When does the well e^(−2r) (1 − e^(−r))² first bind in the s wave? Pointwise and averaged bounds

Take H = −∇² − g v(r) (ħ = 1, mass ½) in the continuum in three dimensions, with v(r) = e^(−2r) (1 − e^(−r))². Bound states with ℓ = 0 appear at g = g₁, g₂, …. Write the radial function at zero energy as f/r, and bound g₁ by iterating from f₀ = 1. Compare the start 1 − e^(−r), and the case of v multiplied by e^(−r).

Bounds are rounded outwards (lower ones down, upper ones up), and Temple's parameter ρ is rounded down. Errors and gaps come from the printed numbers.

Let h = Gf be the bounded solution of −h″ = v f with h(0) = 0. G has a positive kernel and eigenvalues 1/gⱼ, so g₁ lies between the extremes of f/Gf for any positive f (Collatz–Wielandt). Put fₙ₊₁ = Gfₙ.

v f₀ = e^(−2r) − 2e^(−3r) + e^(−4r)
f₁ = 13/144 − e^(−2r)/4 + 2e^(−3r)/9 − e^(−4r)/16
f₀/f₁ has its minimum 1/(13/144) = 144/13 ≈ 11.077 at r = ∞, and diverges at r = 0. Indeed f₀ − (144/13)f₁ = z²(36 − 32z + 9z²)/13 ≥ 0, with z = e^(−r).
v f₁ = 13e^(−2r)/144 − 13e^(−3r)/72 − 23e^(−4r)/144 + 13e^(−5r)/18 − 109e^(−6r)/144 + 25e^(−7r)/72 − e^(−8r)/16
f₂ = 220057/33868800 − 13e^(−2r)/576 + 13e^(−3r)/648 + 23e^(−4r)/2304 − 13e^(−5r)/450 + 109e^(−6r)/5184 − 25e^(−7r)/3528 + e^(−8r)/1024
f₁/f₂ has its minimum (13/144)/(220057/33868800) = 3057600/220057 ≈ 13.895 at r = ∞, and has its maximum, from the slopes, (1/12)/(617/120960) = 10080/617 ≈ 16.337 at r = 0. Then f₃ and f₄ are found in the same way, but not written out.

G is symmetric, so aᵢ₊ⱼ = ∫₀^∞ v fᵢ fⱼ dr depends only on i + j, and each aₖ/aₖ₊₁ is a Rayleigh quotient above g₁.
a₀ = 1/2 − 2/3 + 1/4 = 1/12 ≈ 0.08333333
a₁ = 13/288 − 13/216 − 23/576 + 13/90 − 109/864 + 25/504 − 1/128 = 617/120960 ≈ 0.005100860, a₀/a₁ = 10080/617 ≈ 16.33712
a₂ = 99643/287400960 ≈ 0.0003467038, a₁/a₂ = 1465992/99643 ≈ 14.71244
a₃ ≈ 0.00002380652, a₂/a₃ ≈ 14.56340
a₄ ≈ 1.636800×10⁻⁶, a₃/a₄ ≈ 14.54455

Temple's inequality needs a number ρ ≤ g₂. Here Tr G = ∫ r v dr = 13/144 ≈ 0.090278, so g₁ ≤ a₁/a₂ ≤ 14.72 gives g₂ ≥ 1/(13/144 − 1/14.72) ≥ 44.7. With ρ = 44.7, g₁ ≥ (ρaₖ₊₁ − aₖ)/(ρaₖ₊₂ − aₖ₊₁) if the numerator is positive, and k = 0 gives about 0.144675/0.0103968. The row for fₙ gives the extremes of fₙ₋₁/fₙ, and then Temple's lower and Rayleigh's upper bound from the unrounded moments up to a₂ₙ, each pair with its relative gap.

iterate | least ratio | greatest | gap/g₁ | Temple | Rayleigh | gap/g₁
f₁ | 11.0 | none | open | 13.91 | 14.72 | 5.6%
f₂ | 13.89 | 16.4 | 17% | 14.5354 | 14.5446 | 0.063%
f₃ | 14.43 | 14.72 | 2.0% | 14.54143 | 14.541613 | 0.0013%
f₄ | 14.525 | 14.564 | 0.27% | 14.5415506 | 14.5415542 | 0.000025%

A validated node count gives 14.54155293 < g₁ < 14.54155294, and g₂ ≈ 102.6. Measured from the middle of that interval, the last step divided the least ratio's error by 6.7 and Rayleigh's by 47. Knowing g₂ ≥ 102 would raise Temple's bound at f₂ to 14.54141, and cut its error from 0.042% to 0.00098%.

Starting instead from f₀ = 1 − e^(−r):
v f₀ = e^(−2r) − 3e^(−3r) + 3e^(−4r) − e^(−5r)
f₁ = 77/1200 − e^(−2r)/4 + e^(−3r)/3 − 3e^(−4r)/16 + e^(−5r)/25
f₀/f₁ has an interior minimum just above 14.12 at r ≈ 1.5, and has its maximum, from the slopes, 1/(1/20) = 20 at r = 0.
v f₁ = 77e^(−2r)/1200 − 77e^(−3r)/600 − 223e^(−4r)/1200 + 5e^(−5r)/6 − 53e^(−6r)/48 + 449e^(−7r)/600 − 107e^(−8r)/400 + e^(−9r)/25
f₂ = 89741/20321280 − 77e^(−2r)/4800 + 77e^(−3r)/5400 + 223e^(−4r)/19200 − e^(−5r)/30 + 53e^(−6r)/1728 − 449e^(−7r)/29400 + 107e^(−8r)/25600 − e^(−9r)/2025
f₁/f₂ has an interior minimum just above 14.504 at r ≈ 1.7, and has its maximum, from the slopes, (1/20)/(137/40320) = 2016/137 ≈ 14.715 at r = 0.
a₀ = 1/2 − 4/3 + 3/2 − 4/5 + 1/6 = 1/30 ≈ 0.03333333
a₁ = 769/336000 ≈ 0.002288690, a₀/a₁ = 11200/769 ≈ 14.56437
a₂ = 25127/159667200 ≈ 0.0001573711, a₁/a₂ = 1827144/125635 ≈ 14.54327
So a₁/a₂ gives g₁ ≤ 14.5433, an error of 0.012% instead of 1.2%, and f₁/f₂ lies between 14.504 and 14.72, a gap of 1.5% instead of 17%.

For v multiplied by e^(−r), from f₀ = 1:
v f₀ = e^(−3r) − 2e^(−4r) + e^(−5r)
f₁ = 47/1800 − e^(−3r)/9 + e^(−4r)/8 − e^(−5r)/25
f₀/f₁ has its minimum 1/(47/1800) = 1800/47 ≈ 38.298 at r = ∞, and diverges at r = 0.
v f₁ = 47e^(−3r)/1800 − 47e^(−4r)/900 + 47e^(−5r)/1800 − e^(−6r)/9 + 25e^(−7r)/72 − 361e^(−8r)/900 + 41e^(−9r)/200 − e^(−10r)/25
f₂ = 346123/635040000 − 47e^(−3r)/16200 + 47e^(−4r)/14400 − 47e^(−5r)/45000 + e^(−6r)/324 − 25e^(−7r)/3528 + 361e^(−8r)/57600 − 41e^(−9r)/16200 + e^(−10r)/2500
f₁/f₂ has its minimum (47/1800)/(346123/635040000) = 16581600/346123 ≈ 47.907 at r = ∞, and has its maximum, from the slopes, (1/30)/(449/756000) = 25200/449 ≈ 56.125 at r = 0.
a₀ = 1/3 − 1/2 + 1/5 = 1/30 ≈ 0.03333333
a₁ = 47/5400 − 47/3600 + 47/9000 − 1/54 + 25/504 − 361/7200 + 41/1800 − 1/250 = 449/756000 ≈ 0.0005939153, a₀/a₁ = 25200/449 ≈ 56.12472
a₂ = 37619/3207600000 ≈ 0.00001172808, a₁/a₂ = 13335300/263333 ≈ 50.64044
a₃ ≈ 2.3388933×10⁻⁷, a₂/a₃ ≈ 50.14373
a₄ ≈ 4.6701477×10⁻⁹, a₃/a₄ ≈ 50.08178
Tr G = 47/1800 ≈ 0.026111 and g₁ ≤ a₁/a₂ ≤ 50.65 allow ρ = 157. Temple's quotient at f₂ is about 0.0000249925/(4.99324×10⁻⁷), so the moments give 50.052 ≤ g₁ ≤ 50.0818, while f₁/f₂ lies between 47.9 and 56.2. These gaps are 0.060% and 17% of the node count's g₁ ≈ 50.07.